Lower bounds from smaller clusters, for a negative biexciton with hole mass 50 and electron mass 1 in a plane

Five point charges move in a continuous plane, with H = Σ pᵢ²/2mᵢ + Σᵢ<ⱼ qᵢqⱼ/rᵢⱼ and ħ = 1. Particles 1 to 5 have charges +1, +1, −1, −1, −1 and masses 50, 50, 1, 1, 1. E is the bottom of the spectrum, at zero total momentum. No exclusion principle is imposed, as if identical particles were bosons or all had different internal states. Labels such as 13 name groups of particles. Bound E by splitting H.

Bounds are rounded outwards (lower ones down, upper ones up). Gaps, and percentages of them, come from the printed numbers.

If H is split into pieces, E is at least the sum of their ground energies. An attraction −g/r with kinetic energy νk²/2, where the momentum k is conjugate to the separation, has the ground energy −2g²/ν. An isolated pair has ν = 1/mᵢ + 1/mⱼ:
attracting pairs | g | ν | energy alone
13, 14, 15, 23, 24, 25 | 1 | 1.02 | −1.961

Drop the repulsions (12, 34, 35, 45) and divide each particle's kinetic energy equally among its attractions. Rounded down, the pairs get ν₁₃ = ν₁₄ = ν₁₅ = ν₂₃ = ν₂₄ = ν₂₅ = 0.5066, so E ≥ −2[6 × 1/0.5066] ≥ −23.688. Tuning the shares was found to gain under 1%.

At zero total momentum p₁ can be eliminated, and any combination Σcₙpₙ with cⱼ − cᵢ = 1 (and c₁ = 0) is conjugate to the separation of i and j. A semidefinite program picks
k₁₃ = 0.1087p₂ + p₃ + 0.059p₄ + 0.059p₅, ν₁₃ = 0.564
k₁₄ = 0.1087p₂ + 0.059p₃ + p₄ + 0.059p₅, ν₁₄ = 0.564
k₁₅ = 0.1087p₂ + 0.059p₃ + 0.059p₄ + p₅, ν₁₅ = 0.564
k₂₃ = −0.1087p₂ + 0.8913p₃ − 0.0497p₄ − 0.0497p₅, ν₂₃ = 0.564
k₂₄ = −0.1087p₂ − 0.0497p₃ + 0.8913p₄ − 0.0497p₅, ν₂₄ = 0.564
k₂₅ = −0.1087p₂ − 0.0497p₃ − 0.0497p₄ + 0.8913p₅, ν₂₅ = 0.564
To three decimals, Σνk² is 0.04p₂² + 1.019p₃² + 1.019p₄² + 1.019p₅² + 0.04p₂·p₃ + 0.04p₂·p₄ + 0.04p₂·p₅ + 0.04p₃·p₄ + 0.04p₃·p₅ + 0.04p₄·p₅, and twice the kinetic energy is 0.04p₂² + 1.02p₃² + 1.02p₄² + 1.02p₅² + 0.04p₂·p₃ + 0.04p₂·p₄ + 0.04p₂·p₅ + 0.04p₃·p₄ + 0.04p₃·p₅ + 0.04p₄·p₅. Unrounded, the latter minus the former is positive semidefinite. So E ≥ −2[6 × 1/0.564] ≥ −21.277.

A triple can also keep part of a repulsion. Each takes a positive part of the kinetic form, which fixes its three ν (rounded here, with their shares of the isolated values; the rest of each is spent in triples that lack that pair). Its energy is at least inf (hφ)/φ for its Hamiltonian h and any φ > 0 (Barta). Here log φ is a polynomial of 255 terms in compactified distances, and Bernstein expansions verify the infimum. With optimized shares:
134 (and likewise 135, 145, 234, 235, 245): potential −0.39/r₁₃ − 0.39/r₁₄ + 0.5/r₃₄, with ν₁₃ = 0.2359 (23%), ν₁₄ = 0.2359 (23%), ν₃₄ = 0.3236 (16%). Its pair 13 alone would have −1.290, and the triple is above −1.2928.
123 (and likewise 124, 125): potential −0.22/r₁₃ − 0.22/r₂₃ + (1/3)/r₁₂, with ν₁₃ = 0.1840 (18%), ν₂₃ = 0.1840 (18%), ν₁₂ < 0.0001. Its pair 13 alone would have −0.5261, and the triple is above −0.5391.
So E ≥ −6 × 1.2928 − 3 × 0.5391 ≥ −9.375.

From above, 300 correlated Gaussians give E ≤ −5.443, in ball arithmetic. Relative to that energy:
pieces | E ≥ | gap | seconds
pairs, equal shares | −23.688 | 335% | –
pairs, mixed momenta | −21.277 | 291% | 0.02
triples | −9.375 | 72% | 52
Thus −9.375 ≤ E ≤ −5.443, from the row for triples. Triples close 75% of the gap that pairs leave.

The rest is uncertified. The triples' own trial energies add up to −9.330, so up to about 1.1% of their gap comes from bounding them, and the rest from the splitting. In the Gaussian state the repulsion is 2.40 (12) and 5.04 (34, 35, 45), or 47% of the pairs' gap of 15.834. Each triple's mean in that state exceeds its bound. The last column is the loss, relative to |E|, of the best splitting without that triple and its copies.
triple | mean | excess, over all copies | loss without it
134 (×6) | −0.7930 | 2.9988 | 67%
123 (×3) | −0.2285 | 0.9318 | 44%

The relaxations' optimal ⟨1/r⟩, beside the Gaussian state's:
pairs | coupling | pairs' optimum | triples' optimum | Gaussians
12 | +1 | dropped | 1.2 | 2.40
13, 14, 15, 23, 24, 25 | −1 | 7.09 | 3.3 | 3.05
34, 35, 45 | +1 | dropped | under 0.02 | 1.68